Ge–D stretches of iodo(methyl)germane, deuterated, with 4 quanta

In iodo(methyl)germane (SMILES [CH3][GeH2][I]), take 2 Ge–D bonds that share their Ge atom (with D in place of H), namely those of the GeD₂ group, and no other motion. With Δrᵢ a bond's extension and Morse parameters a = 1.46 Å⁻¹, let xᵢ = aᵢΔrᵢ ∈ ℝ, pᵢ = −i∂/∂xᵢ and yᵢ = 1 − exp(−xᵢ). Masses, angles and B3LYP/def2-SVP force constants, rounded, give in cm⁻¹

H = 18.3(p₁² + p₂²) − 0.34p₁p₂ + 31500(y₁² + y₂²).

With eigenvalues E₀ ≤ E₁ ≤ … counted by multiplicity, enclose the cluster E₁₀ to E₁₄, in which the bonds share 4 quanta. All claims are about this model, not about experiment.

Bounds, including derived ones and the highest Ritz value, are rounded outwards (lower ones down, upper ones up), and the fraction paid for each cross term is rounded up. Percentages come from the printed numbers.

Uncoupled, the Morse levels are 1518.486(v + ½) − 18.3(v + ½)². In products of those states the cluster's diagonal energies are 7217.3 for |40⟩, |04⟩; 7327.1 for |31⟩, |13⟩; 7363.7 for |22⟩. Moving one quantum gives elements such as ⟨40|H|31⟩ = −12.8 and ⟨31|H|22⟩ = −15.7; for harmonic bonds 1 and 2 with a single quantum it would be −0.17·41.49 = −7.1, where 41.49 is √(31500/18.3). The eigenvalues of this block are the usual local-mode estimate, and are not bounds.

To count levels, pay for each cross term out of its two squares (2|ab| ≤ a² + b²). That leaves 0.99 of the pᵢ² terms and 1 of the yᵢ² terms, so H is at least a sum of Morse oscillators with levels 1510.875(v + ½) − 18.117(v + ½)². It gives E₁₀ ≥ 7182.9, which is 32.8 too low. But it has just 15 states with at most 4 quanta, and the lowest of the others, |05⟩, proves E₁₅ ≥ 8512.6.

That is 1138 above the highest Ritz value in those 15 products, 7374.32, so Temple's inequality, with that Ritz vector's variance, gives E₁₄ ≥ 7373.97. For the other levels it would divide by spacings inside the cluster. Lehmann's method needs only the outer gap: if (H − λ)(H − 8512.6) is negative on a j-dimensional space, then E_(15−j) > λ. The table gives the distance between Lehmann's and Ritz's bounds before rounding (but with their floating-point margins), for three levels and for the widest in the cluster, which is also given relative to the cluster's spread of 159.

quanta in the basis | functions | E₀ | E₁₀ | E₁₄ | widest | widest/spread | time
≤ 4 | 15 | 8.1×10⁻⁷ | 0.18 | 0.34 | 0.34 | 0.21% | 20 ms
≤ 6 | 28 | 7.2×10⁻⁸ | 0.019 | 0.017 | 0.042 | 0.026% | 20 ms
≤ 8 | 45 | 8.4×10⁻⁸ | 0.00017 | 0.00011 | 0.00033 | 0.00021% | 30 ms
≤ 10 | 66 | 1.1×10⁻⁷ | 2.4×10⁻⁶ | 1.2×10⁻⁶ | 3.0×10⁻⁶ | 1.9×10⁻⁶% | 30 ms

The best enclosures are 1509.31997 ≤ E₀ ≤ 1509.31998 and the following. The last column is the Ritz state's weight on products with all quanta in one bond, uncertified.

level | enclosure | block's eigenvalue | which is | weight
E₁₀ | [7215.65271, 7215.65272] | 7215.7257 | too high | 0.99
E₁₁ | [7215.73748, 7215.73749] | 7215.8115 | too high | 0.99
E₁₂ | [7317.49779, 7317.49780] | 7317.5836 | too high | 0.01
E₁₃ | [7328.93704, 7328.93705] | 7329.0282 | too high | 0.01
E₁₄ | [7374.16975, 7374.16976] | 7374.2533 | too high | 0.001

The same calculation encloses the lower clusters. The lowest 2 levels of a cluster span [13.597, 13.598] with 1 quantum, [4.6561, 4.6562] with 2, [0.78107, 0.78109] with 3 and [0.084760, 0.084780] with 4. So for these Ge–D bonds the span provably shrinks from 1 to 4 quanta.

Gaps and ratios use the printed bounds unless stated. Intermediate decimals and uncertified values are each rounded from full precision.